Where are the electrons of Ac⁴⁶⁺?

Ac⁴⁶⁺ (technetium-like actinium) has 43 electrons and a fixed nucleus, with H = Σᵢ(−½∇ᵢ² − 89/rᵢ) + W (continuum, nonrelativistic, atomic units), where W sums 1/rᵢⱼ over 903 pairs. Let n count the electrons within R of the nucleus. Bound ⟨n⟩ in an exact ground state, of energy E, for R = 0.023, 0.077, 0.23 and 0.52 bohr.

Bounds are rounded outwards (lower ones down, upper ones up). The gap and percentages come from the printed numbers.

The Hartree–Fock determinant [Kr] 4d⁷ ⁴F gives E ≤ −22313. So for any number t, a lower bound L on H + tn gives, in the ground state, t⟨n⟩ ≥ L − E ≥ L + 22313. Smearing the 43 electrons to Gaussians of width s lowers their repulsion, and their difference from a screening charge (charges q shaped like exp(−r²/a²)) has a positive Coulomb energy. Dropping that square gives Onsager's inequality W ≥ Σᵢu(rᵢ) − D, with u(r) = maxₛ[Σq erf(r/√(a² + s²))/r − 1/(√(2π)s)] and D = ΣΣqq′/√(π(a² + a′²)). That leaves independent electrons, whose lowest levels we add up. At t = 0, (q, a) = (1.7, 0.016), (5.3, 0.045), (16.2, 0.11), (19.9, 0.29) gives D ≤ 4835.07 (the unrounded sum of self-energies near 72.1, 249, 952, 545 and cross terms near 213, 280, 131, 815, 406, 1173). At a few radii, with one term for each Gaussian and the smeared electron's self-energy last, adding the terms as rounded:

r | best s | u(r) | screened charge 89 − ru
0.01 | 0.011 | 91 + 127 + 165 + 77 − 36 = 424 | 84.8
0.02 | 0.014 | 69 + 120 + 163 + 77 − 28 = 401 | 81.0
0.05 | 0.023 | 33.6 + 88.9 + 152.5 + 76.4 − 17.3 = 334.1 | 72.3
0.1 | 0.037 | 17.0 + 52.2 + 125.9 + 73.9 − 10.8 = 258.2 | 63.2
0.2 | 0.067 | 8.5 + 26.5 + 78.7 + 65.5 − 6.0 = 173.2 | 54.4
0.5 | 0.18 | 3.40 + 10.60 + 32.37 + 38.28 − 2.22 = 82.43 | 47.8
1 | 0.42 | 1.70 + 5.30 + 16.18 + 19.79 − 0.95 = 42.02 | 47.0

Lower bounds on the filled levels of −½∇² − 89/r + u are 1s² −3553.14, 2s² −683.64, 2p⁶ −665.00, 3s² −230.45, 3p⁶ −221.39, 3d¹⁰ −204.21, 4s² −106.31, 4p⁶ −102.13, 4d⁷ −94.51, so E ≥ −17781.87 − 4835.07 ≥ −22617. That gap, 304 or 1.4% of the upper bound's size, gets divided by t, so t can't be small, while a large t distorts the atom.

The term tn is a barrier of radius R for t > 0, which bounds the count from below, and a well for t < 0, which bounds it from above. The screening is refitted each time. The table has the best t tried from a round series, and, if that gives information, a smaller and a larger one.

R | t | L | count
0.023 | 700 | −21238 | ≥ 1.5
0.023 | 1500 | −19810 | ≥ 1.6
0.023 | 3000 | −17633 | ≥ 1.5
0.023 | −700 | −24132 | ≤ 2.6
0.023 | −1500 | −26060 | ≤ 2.5
0.023 | −3000 | −30475 | ≤ 2.8
0.077 | 150 | −21173 | ≥ 7.6
0.077 | 300 | −19857 | ≥ 8.1
0.077 | 700 | −17207 | ≥ 7.2
0.077 | −150 | −24200 | ≤ 12.6
0.077 | −300 | −25946 | ≤ 12.2
0.077 | −700 | −31582 | ≤ 13.3
0.23 | 50 | −21233 | ≥ 21.6
0.23 | 100 | −19917 | ≥ 23.9
0.23 | 200 | −17812 | ≥ 22.5
0.23 | −30 | −23478 | ≤ 38.9
0.23 | −70 | −24707 | ≤ 34.2
0.23 | −150 | −27666 | ≤ 35.7
0.52 | 20 | −21780 | ≥ 26.6
0.52 | 50 | −20590 | ≥ 34.4
0.52 | 100 | −19007 | ≥ 33.0
0.52 | −1000 | −65544 | ≤ 43.3 (no information)

For the barrier of height 1500 and radius 0.023, (q, a) = (1.3, 0.017), (6.2, 0.05), (16.5, 0.12), (18.9, 0.3) gives D ≤ 4602.43 and, per electron, the lower bounds 1s² −2511.89, 2p⁶ −621.57, 2s² −605.93, 3s² −214.23, 3p⁶ −211.06, 3d¹⁰ −207.91, 4s² −101.41, 4p⁶ −99.00, 4d⁷ −95.96, so H + tn ≥ −15207.52 − 4602.43 ≥ −19810. Hence ⟨n⟩ ≥ (−19810 + 22313)/1500 ≥ 1.6.

For the well of depth 1500 and radius 0.023, (q, a) = (1.9, 0.015), (5.5, 0.04), (16.1, 0.11), (19.5, 0.28) gives D ≤ 5074.72 and, per electron, the lower bounds 1s² −4739.28, 2p⁶ −759.52, 2s² −736.76, 3p⁶ −242.58, 3s² −241.05, 3d¹⁰ −201.05, 4s² −109.68, 4p⁶ −108.90, 4d⁷ −93.52, so H + tn ≥ −20984.68 − 5074.72 ≥ −26060. Hence ⟨n⟩ ≤ (−26060 + 22313)/(−1500) ≤ 2.5.

Taking the best rows, and that the count lies between 0 and 43:

R | subshells with ⟨r⟩ < R | determinant's count | certified count | enclosed charge 89 − ⟨n⟩
0.023 | 1s | 2.1 | 1.6 to 2.5 | 86.5 to 87.4
0.077 | 1s 2s 2p | 10.0 | 8.1 to 12.2 | 76.8 to 80.9
0.23 | 1s 2s 2p 3s 3p 3d | 28.1 | 23.9 to 34.2 | 54.8 to 65.1
0.52 | 1s 2s 2p 3s 3p 3d 4s 4p 4d | 42.1 | 34.4 to 43.0 | 46.0 to 54.6

The intervals span 43%, 41%, 37% and 20% of the determinant's counts. On average at most 8.6 electrons lie beyond 0.52 bohr.